Two-dimensional H⁻ in a trap, antisymmetric: bounding the mean distance between the electrons from both sides by a moment bootstrap

Electrons 1 and 2 move in the xy plane around a fixed nucleus of charge 1. Their distances from it are a and b, and from each other u, and ∇ acts on the coordinates of both. A harmonic trap of frequency 0.08 pulls both towards the nucleus. E is the lowest level with orbital angular momentum 0 whose spatial wave function is antisymmetric in 1 and 2 and even under y → −y. In atomic units
  H = −∇²/2 + V, with V = −1/a − 1/b + 1/u + 2a²/625 + 2b²/625.
Take it as known from a trial state that E ≤ −1.8636. The trial state's other means are not bounds, however. The task is to bound the mean distance between the electrons in the exact state, without a basis set.

Use Hylleraas's coordinates s = a + b, t = a − b and u. Let p = ab, and let c = (a² + b² − u²)/(2ab) be the cosine of the angle at the nucleus. So V = 1/u − s/p + s²/625 + t²/625, and the configurations are |t| ≤ u ≤ s. The lowest state is unique and has no nodes beyond those that its symmetry forces, so it is χ times a function of s, t and u that is even in t, where χ = st. As ∇²χ = 0, ∇²(χf) = χΔf, where Δf = ∇²f + 2∇χ·∇f/χ. Then
  |∇s|² = 2, |∇t|² = 2, |∇u|² = 2, ∇s·∇t = 0, ∇s·∇u = s(1 − c)/u, ∇t·∇u = t(1 + c)/u, Δs = 4/s + s/p, Δt = 4/t − t/p, Δu = 6/u.
The quantity to bound is the mean of O = u. In the trial state, which comes from a large variational calculation, this mean is about 4.6 (computed).

Let ψ be the lowest state, ⟨X⟩ the mean of X with weight |ψ|², and g = ∇ ln(ψ/χ). For any function f, ⟨f(H − E)⟩ = 0, which after integrating by parts reads
  ⟨f|g|²/2 + f(V − E) − Δf/4⟩ = 0.
For any vector field Y, integrating by parts gives
  ⟨Y·g + div Y/2⟩ = 0,
where div includes the weight |χ|², so that div(h∇v) = ∇h·∇v + hΔv. Here Y and ∇f must stay bounded near the charges, have no jumps, and grow at most like a power, so that no boundary term is left. The bootstrap keeps a few of these identities, forgets that they come from a wave function, and allows any probability distribution of the configuration and of g that satisfies them. The bound is the most extreme mean of any allowed distribution. An identity that this distribution already satisfies can't improve it alone. One that it violates may not either, if other distributions tie with it. To prove a bound, add the identities with multipliers, so that f and Y become sums, and κ multiplies the virial theorem, ⟨|g|²/2 − V′/2⟩ = 0, where V′ is the derivative of V with respect to a dilation, which multiplies each term by its degree in length. Completing the square in g gives
  ⟨f(V − E) − κV′/2 − Δf/4 + div Y/2 − |Y|²/(2(f + κ))⟩ ≤ 0, provided that f ≥ 0 and f + κ ≥ 0.
As f ≥ 0, this stays true with E raised to −1.8636. Call the function in these brackets U. Then if O + U ≥ C everywhere, ⟨O⟩ ≥ C, and if O − U ≤ C everywhere, ⟨O⟩ ≤ C. “Proved” means that this was verified rigorously for all configurations by Bernstein subdivision. Proved bounds are rounded outwards. Limits are for ε → 0⁺, and a vanishing probability can still add to a mean that is large there. The distributions are rounded, so they meet even the kept identities only to within about 3% of their terms.

Each round scans a list of 25 simple identities for single additions, taking each f with its matching Y. It also looks for groups, by adding all the identities up to some degree and, if they gain, dropping the least useful in turn. It sets aside additions that gain too little, are numerically doubtful, or would bring more than 8 new identities or 18 in all. Of the rest it keeps the one with the largest estimate of ln(old gap/new gap)/(n + 1), even if another has a better bound. Here n is the number of identities added, and the gap is to the trial state's mean of O. Any other additions shown are picked afterwards, and only if their bounds are worse and don't nearly tie. The tests on the distributions also come afterwards, and play no part in the choice.

First the lower bound. Start with (1) and (2):
  (1) f = 1: ⟨|g|²⟩/2 + ⟨1/u⟩ − ⟨s/p⟩ + ⟨s²⟩/625 + ⟨t²⟩/625 − E = 0.
  (2) Y = ∇s: ⟨∇s·g⟩ + 2⟨1/s⟩ + ⟨s/p⟩/2 = 0.
With f = 0.4 and Y = 0.8∇s, ⟨O⟩ ≥ 0.6 is proved.
The allowed distribution with the smallest ⟨O⟩ is about this one (computed), which no wave function has:
  probability 1 at s = 10.6, t = 0, u = 0.6 (6° apart as seen from the nucleus), with g = −2∇s
  probability 3.6ε at s = 2 + ε, t = 2, u = 2 (electron 2 at the nucleus, in line on the same side of the nucleus), with g = −2∇s

Round 1. Some of the candidate identities, tested on this distribution with E = −1.8636:
  (3) Y = s∇s: ⟨s∇s·g⟩ + 3 + ⟨s²/p⟩/2 = 0.
    Here the left side is −42.4 + 3.0 + 9.2 ≈ −30.2.
  (4) Y = t∇t: ⟨t∇t·g⟩ + 3 − ⟨t²/p⟩/2 = 0.
    Here the left side is 0 + 3.00 − 7.20 ≈ −4.20.
  (5) f = s: ⟨s|g|²⟩/2 − ⟨1/s⟩ + ⟨s/u⟩ − ⟨s/p⟩/4 − ⟨s²/p⟩ + ⟨s³⟩/625 + ⟨st²⟩/625 − E⟨s⟩ = 0.
    Here the left side is 42.4 − 0.09 + 17.7 − 1.9 − 18.4 + 1.9 + 0 + 19.8 ≈ 61.4.
  (6) The virial theorem, from ⟨[H, G]⟩ = 0 for the generator G of dilations: ⟨|g|²⟩/2 + ⟨1/u⟩/2 − ⟨s/p⟩/2 − ⟨s²⟩/625 − ⟨t²⟩/625 = 0.
    Here the left side is 4.00 + 0.83 − 3.79 − 0.18 + 0 ≈ 0.86.
  (7) Y = ∇u: ⟨∇u·g⟩ + 3⟨1/u⟩ = 0.
    Here the left side is −0.23 + 5.00 ≈ 4.77.
Adding identities to those kept so far would give (computed):
  (3): no gain (meaning under about 1% of what is left to gain)
  (7): ⟨O⟩ ≥ 1.2
  (3), (4), (5) and (6): ⟨O⟩ ≥ 2.9
Keep (3), (4), (5) and (6). Leaving one of them out would give, for example (computed):
  (4), (5) and (6) alone: ⟨O⟩ ≥ 2.4
  (3), (4) and (5) alone: ⟨O⟩ ≥ 2.5
With f = 0.03 + 1.4s, Y = (2.8 + 2s)∇s − 0.8t∇t and κ = 2, ⟨O⟩ ≥ 2.85 is proved.
One more round was tried, but did not end in a better proved bound.

Now the upper bound. Start with (1) and (2).
With f = 10 and Y = 20∇s, ⟨O⟩ ≤ 36 is proved.
The allowed distribution with the largest ⟨O⟩ is about this one (computed), which no wave function has:
  probability 1 at s = 35, t = 0, u = 35 (in line on opposite sides of the nucleus), with g = −2∇s
  probability 3.9ε at s = 2 + ε, t = 2, u = 2 (electron 2 at the nucleus, in line on the same side of the nucleus), with g = −2∇s

Round 1. Some of the candidate identities, tested on this distribution with E = −1.8636:
  (8) f = u: ⟨u|g|²⟩/2 − 3⟨1/u⟩/2 + 1 − ⟨su/p⟩ + ⟨s²u⟩/625 + ⟨t²u⟩/625 − E⟨u⟩ = 0.
    Here the left side is 140 − 0.04 + 1 − 20 + 69 + 0 + 65 ≈ 255.
  (9) Y = u∇u: ⟨u∇u·g⟩ + 4 = 0.
    Here the left side is −140 + 4 ≈ −136.
  (6) as above.
    Here the left side is 4.00 + 0.01 − 3.96 − 1.96 + 0 ≈ −1.91.
  (7) as above.
    Here the left side is −4.00 + 0.09 ≈ −3.91.
  (4) as above.
    Here the left side is 0 + 3.00 − 7.80 ≈ −4.80.
Adding identities to those kept so far would give (computed):
  (9): ⟨O⟩ ≤ 25
  (6): ⟨O⟩ ≤ 32
  (7): ⟨O⟩ ≤ 26
  (4) and (8): ⟨O⟩ ≤ 9
Keep (4) and (8). Leaving one of them out would give, for example (computed):
  (8) alone: no gain
  (4) alone: no gain
With f = 8 + 0.63u and Y = 16∇s − 1.3t∇t, ⟨O⟩ ≤ 8.8 is proved.
The allowed distribution with the largest ⟨O⟩ is about this one (computed), which no wave function has:
  probability 0.81 at s = 10.12, t = 9.67, u = 10.12 (in line on opposite sides of the nucleus), with g = −1.11∇s + 0.874∇t
  probability 0.19 at s = 9.8, t = 2.5, u = 2.5 (in line on the same side of the nucleus), with g = −1.67∇s + 0.34∇t
  probability 0.36ε² at s = ε + ε², t = ε, u = ε (both at the nucleus, in line on the same side of the nucleus), with g = −2∇s

Round 2. Some of the candidate identities, tested on this distribution with E = −1.8636:
  (10) f = t²: ⟨t²|g|²⟩/2 − 3 + ⟨t²/u⟩ + ⟨t²/p⟩/2 − ⟨st²/p⟩ + ⟨s²t²⟩/625 + ⟨t⁴⟩/625 − E⟨t²⟩ = 0.
    Here the left side is 155 − 3 + 8 + 17 − 345 + 13 + 11 + 143 ≈ −1.
  (11) Y = u∇s: ⟨u∇s·g⟩ + ⟨s(1 − c)/u⟩/2 + 2⟨u/s⟩ + ⟨su/p⟩/2 = 0.
    Here the left side is −19.8 + 0.8 + 1.7 + 18.7 ≈ 1.4.
  (7) as above.
    Here the left side is −1.67 + 0.47 ≈ −1.20.
  (3) as above.
    Here the left side is −24.4 + 3.0 + 19.0 ≈ −2.4.
  (6) as above.
    Here the left side is 2.17 + 0.08 − 2.24 − 0.16 − 0.12 ≈ −0.27.
  (12) Y = t²∇s: ⟨t²∇s·g⟩ + 2⟨t²/s⟩ + ⟨st²/p⟩/2 = 0.
    Here the left side is −172 + 15 + 172 ≈ 15.
Adding identities to those kept so far would give (computed):
  (11): ⟨O⟩ ≤ 8.1
  (7): ⟨O⟩ ≤ 8.6
  (3): ⟨O⟩ ≤ 8.6
  (6): ⟨O⟩ ≤ 8.4
  (10) and (12): ⟨O⟩ ≤ 6.6
Keep (10) and (12). Leaving one of them out would give, for example (computed):
  (10) alone: no gain
  (12) alone: ⟨O⟩ ≤ 8.6
With f = 1.63 + 1.02u + 0.2t² and Y = (3.3 + 0.4t²)∇s − 1.9t∇t, ⟨O⟩ ≤ 6.7 is proved.
The allowed distribution with the largest ⟨O⟩ is about this one (computed), which no wave function has:
  probability 0.649 at s = 7.97, t = 7.56, u = 7.97 (in line on opposite sides of the nucleus), with g = −1.23∇s + 0.678∇t
  probability 0.3 at s = 7.9, t = 4.6, u = 4.6 (in line on the same side of the nucleus), with g = −1.11∇s + 0.828∇t
  probability 0.048 at s = 9.8, t = 0.25, u = 0.25 (in line on the same side of the nucleus), with g = −1.75∇s + 0.25∇t
  probability 0.003 at s = 10, t = 8, u = 8 (in line on the same side of the nucleus), with g = −1.28∇s + 0.673∇t
  probability 0.45ε² at s = ε + ε², t = ε, u = ε (both at the nucleus, in line on the same side of the nucleus), with g = −2.02∇s

Round 3. Some of the candidate identities, tested on this distribution with E = −1.8636:
  (7) as above.
    Here the left side is −1.07 + 1.02 ≈ −0.05.
  (9) as above.
    Here the left side is −10.4 + 4.0 ≈ −6.4.
  (11) as above.
    Here the left side is −15.9 + 0.6 + 1.7 + 13.5 ≈ −0.1.
  (13) Y = tu∇t: ⟨tu∇t·g⟩ + ⟨t²(1 + c)/u⟩/2 + 3⟨u⟩ − ⟨t²u/p⟩/2 = 0.
    Here the left side is 63.8 + 1.4 + 19.8 − 94.4 ≈ −9.4.
Adding identities to those kept so far would give (computed):
  (7): no gain
  (9): ⟨O⟩ ≤ 6.55
  (11): no gain
  (13): ⟨O⟩ ≤ 5.90
Keep (13). With f = 1.3 + 0.85u + 0.3t² and Y = (2.6 + 0.5t²)∇s + (−1.4t − 0.1tu)∇t, ⟨O⟩ ≤ 5.92 is proved.
The allowed distribution with the largest ⟨O⟩ is about this one (computed), which no wave function has:
  probability 0.995 at s = 8.3, t = 5.9, u = 5.9 (in line on the same side of the nucleus), with g = −1.19∇s + 0.701∇t
  probability 0.005 at s = 10, t = 0, u = 0.02 (0° apart as seen from the nucleus), with g = −1.97∇s
  probability 0.87ε at s = 7.7 + ε, t = 7.7, u = 7.7 (electron 2 at the nucleus, in line on the same side of the nucleus), with g = −1.26∇s + 0.652∇t
  probability 0.42ε at s = 4 + ε, t = 4, u = 4 (electron 2 at the nucleus, in line on the same side of the nucleus), with g = −1.12∇s + 0.758∇t
  probability 0.41ε at s = 1.5 + ε, t = 1.5, u = 1.5 (electron 2 at the nucleus, in line on the same side of the nucleus), with g = −1.15∇s + 0.715∇t

Round 4. Some of the candidate identities, tested on this distribution with E = −1.8636:
  (3) as above.
    Here the left side is −19.9 + 3.0 + 13.0 ≈ −3.9.
  (5) as above.
    Here the left side is 15.9 − 0.1 + 3.9 − 1.1 − 26.1 + 0.9 + 0.5 + 15.5 ≈ 9.4.
  (6) as above.
    Here the left side is 1.92 + 0.21 − 2.19 − 0.11 − 0.06 ≈ −0.23.
  (14) Y = t²∇u: ⟨t²∇u·g⟩ + ⟨t²(4 + c)/u⟩ = 0.
    Here the left side is 48.6 + 29.4 ≈ 78.0.
Adding identities to those kept so far would give (computed):
  (3): ⟨O⟩ ≤ 5.69
  (5) and (6): ⟨O⟩ ≤ 5.23
  (14): ⟨O⟩ ≤ 5.67
Keep (5) and (6). Leaving one of them out would give, for example (computed):
  (6) alone: ⟨O⟩ ≤ 5.75
  (5) alone: ⟨O⟩ ≤ 5.52
With f = 3.41 + 0.15s + 1.032u + 0.565t², Y = (4.6 + 0.9t²)∇s + (−1.8t − 0.23tu)∇t and κ = −2.3, ⟨O⟩ ≤ 5.26 is proved.

Together, 2.85 ≤ ⟨O⟩ ≤ 5.26.